Lehmann's bounds on four ¹Ag levels of He₃H₂⁶⁺ (centred square, R = 0.8 bohr)

Two electrons move in the continuum around fixed nuclei: He(2), H(1), He(3) and H(2) go round a square, at a distance R from He(1) at its centre, where R = 0.8. In atomic units Ĥ = h₁ + h₂ + 1/r₁₂, with h = −∇²/2 − 2/r_He(1) − 2/r_He(2) − 1/r_H(1) − 2/r_He(3) − 1/r_H(2). Energies omit the nuclear repulsion, 2·2/0.8 + 2·4/0.8 + 4·2/1.1314 + 1/1.6 + 4/1.6 ≈ 25.196. The point group is D2h, with He(1) at (0, 0, 0), He(2) at (0.80, 0, 0) and H(1) at (0, 0.80, 0) and the others placed by symmetry. In the sector ¹Ag (totally symmetric), the levels are E₀ ≤ E₁ ≤ …, with each multiplet counted once. Enclose the lowest few together.

Energy bounds are rounded outwards (lower ones and ρ down, upper ones up), and certified gaps are rounded up. Heights above E₀ and their percentages come from the printed bounds.

The states of h below −1.45 are counted by the eigenvalues above 1 of its Birman–Schwinger kernel. Expanding that in 1925 Sturmians, with a bound on the rest, shows that eigenvalue number 31 is at most 0.977, so there are only 30: 8×ag + 5×b₃u + 5×b₂u + 5×b₁u + 2×b₁g + 2×b₂g + 2×b₃g + au. Gaussian orbitals |i⟩ approximate those, and 2×b₃u + 2×b₂u + 4×ag + b₁g + b₂g + b₃g + b₁u more allow for correlation. Bounds on their residuals prove h ≥ Σ eᵢ|i⟩⟨i| − 1.45(1 − P), where P projects on all 42. These are the main ones used below, with their radius about the centre of charge, their mean inverse distance from each kind of centre (which shows where they sit) and their e:

orbital | √⟨r²⟩ | ⟨1/r_He(1)⟩ | ⟨1/r_He(2)⟩ | ⟨1/r_H(1)⟩ | e
1ag | 0.660 | 2.35 | 1.33 | 1.19 | −9.262
1b₃u | 0.964 | 1.25 | 1.63 | 0.90 | −6.798
2ag | 1.2 | 1.40 | 1.29 | 0.84 | −4.763
3ag | 1.4 | 0.96 | 0.84 | 1.01 | −4.065
4ag | 1.7 | 0.74 | 0.66 | 0.74 | −3.127
5ag | 2.5 | 0.69 | 0.56 | 0.49 | −2.437
6ag | 2.7 | 0.48 | 0.50 | 0.50 | −2.142

Without repulsion a configuration has its bare energy, the sum of its e. A state with an electron outside P is only known to lie above −9.262 − 1.45 = −10.712, a ceiling on every bound from these orbitals. Bazley's projection restores part of the repulsion: by Cauchy–Schwarz, 1/r₁₂ is at least the operator that is (Q r₁₂ Q)⁻¹ on a set Q of configurations and 0 elsewhere, so that replacement lowers every level.

Alone in Q, a configuration is lifted by 1/⟨r₁₂⟩, which is less than its true ⟨1/r₁₂⟩, while the others stay at their bare energies. The lowest few are:

sector | configuration | bare | ⟨r₁₂⟩ | bare + 1/⟨r₁₂⟩ | ⟨1/r₁₂⟩
¹Ag | (1ag)² | −9.262 − 9.262 = −18.524 | 0.8486 | −17.35 | 1.55
¹Ag | 1ag 2ag | −9.262 − 4.763 = −14.025 | 1.223 | −13.21 | 1.23
¹Ag | (1b₃u)² | −6.798 − 6.798 = −13.596 | 1.220 | −12.78 | 1.19
¹Ag | 1ag 3ag | −9.262 − 4.065 = −13.327 | 1.438 | −12.63 | 0.922
¹Ag | 1ag 4ag | −9.262 − 3.127 = −12.389 | 1.662 | −11.79 | 0.732
¹Ag | 1ag 5ag | −9.262 − 2.437 = −11.699 | 2.429 | −11.29 | 0.590
¹Ag | 1ag 6ag | −9.262 − 2.142 = −11.404 | 2.646 | −11.03 | 0.484

That projection supplies a ρ ≤ Eₙ. Take the lowest n Ritz functions ψ of K correlated Gaussians, with upper bounds λ and residuals r = (Ĥ − λ)ψ. If their matrix of (Ĥ − x)(Ĥ − ρ) has k negative eigenvalues, then at least k levels lie between x and ρ, so Eₙ₋ₖ > x. That is Lehmann's bound. Even with half its kinetic energy, h is certified to stay above −11.8. So with T the electrons' kinetic energy and any s > 0, Ĥ + c ≥ (T + s)/2 for c = 23.6 + s/2. Dividing the product by Ĥ + c gives a weighted bound, in which (ρ + c)μ takes the place of ‖r‖² when x is near λ, for a certified μ ≥ 2⟨r|(T + s)⁻¹|r⟩. For comparison, "one by one" estimates the gap from applying that to single functions from the top down, each taking as its ρ the better of the result for the level above and Bazley's bound on it.

¹Ag has 12·13/2 (ag⊗ag) + 7·8/2 (b₃u⊗b₃u) + 7·8/2 (b₂u⊗b₂u) + 6·7/2 (b₁u⊗b₁u) + 3·4/2 (b₁g⊗b₁g) + 3·4/2 (b₂g⊗b₂g) + 3·4/2 (b₃g⊗b₃g) + 1·2/2 (au⊗au) = 174 configurations. With Q made from the lowest orbitals:

orbitals | size of Q | E₀ ≥ | E₁ ≥ | E₂ ≥ | E₃ ≥ | E₄ ≥
1 | 1 | −17.346 | −14.025 | −13.596 | −13.327 | −12.389
2 | 2 | −17.315 | −14.025 | −13.327 | −12.744 | −12.389
3 | 3 | −17.303 | −14.025 | −13.327 | −12.743 | −12.389
4 | 4 | −17.296 | −14.025 | −13.327 | −12.743 | −12.389
6 | 9 | −17.238 | −13.176 | −12.657 | −12.510 | −12.389
9 | 15 | −17.237 | −13.176 | −12.652 | −12.505 | −11.774
13 | 22 | −17.227 | −13.167 | −12.651 | −12.491 | −11.774
30 | 91 | −17.207 | −13.127 | −12.620 | −12.458 | −11.750
36 | 128 | −17.197 | −13.117 | −12.607 | −12.398 | −11.730
42 | 174 | −17.142 | −13.051 | −12.575 | −12.369 | −11.727

Take n = 4, ρ = −11.727, s = 5 and c = 26.1. In brackets is each Ritz value's gap to its weighted lower bound, with both rounded outwards:

K | λ₀ | λ₁ | λ₂ | λ₃ | seconds
4 | −16.614 (no bound) | −12.444 (no bound) | −12.033 (no bound) | −11.690 (no bound) | 0.5
8 | −16.928 (4.025) | −12.734 (4.989) | −12.308 (5.112) | −11.988 (4.411) | 0.9
16 | −17.020 (0.295) | −12.901 (3.380) | −12.458 (2.218) | −12.189 (2.295) | 2.2
32 | −17.058 (0.078) | −12.980 (0.820) | −12.517 (0.866) | −12.258 (0.971) | 5.2
64 | −17.067 (0.016) | −12.998 (0.111) | −12.534 (0.160) | −12.280 (0.320) | 16
128 | −17.0697 (0.0025) | −13.001 (0.018) | −12.538 (0.025) | −12.285 (0.045) | 61

At K = 128, the certified gaps compare with the estimates from the matrix's diagonal alone:

level | ‖r‖²/(ρ − λ) | unweighted gap | μ(ρ + c)/(ρ − λ) | weighted gap | one by one
E₀ | 1.68/5.3427 ≈ 0.31 | 0.34 | 0.000894·14.373/5.3427 ≈ 0.0024 | 0.0025 | 0.0029
E₁ | 1.57/1.274 ≈ 1.2 | 1.8 | 0.00143·14.373/1.274 ≈ 0.016 | 0.018 | 0.045
E₂ | 1.40/0.811 ≈ 1.7 | 1.8 | 0.00136·14.373/0.811 ≈ 0.024 | 0.025 | 0.090
E₃ | 1.39/0.558 ≈ 2.5 | 1.9 | 0.00172·14.373/0.558 ≈ 0.044 | 0.045 | 0.044

level | leading configurations (uncertified) | best enclosure | height above E₀
E₀ | (1ag)² 98% | [−17.0722, −17.0697] | —
E₁ | 1ag 2ag 75%, (1b₃u)² 20% | [−13.019, −13.001] | [4.0507, 4.0712] (±0.25%)
E₂ | 1ag 3ag 66%, (1b₃u)² 18% | [−12.563, −12.538] | [4.5067, 4.5342] (±0.30%)
E₃ | (1b₃u)² 58%, 1ag 3ag 28% | [−12.330, −12.285] | [4.7397, 4.7872] (±0.50%)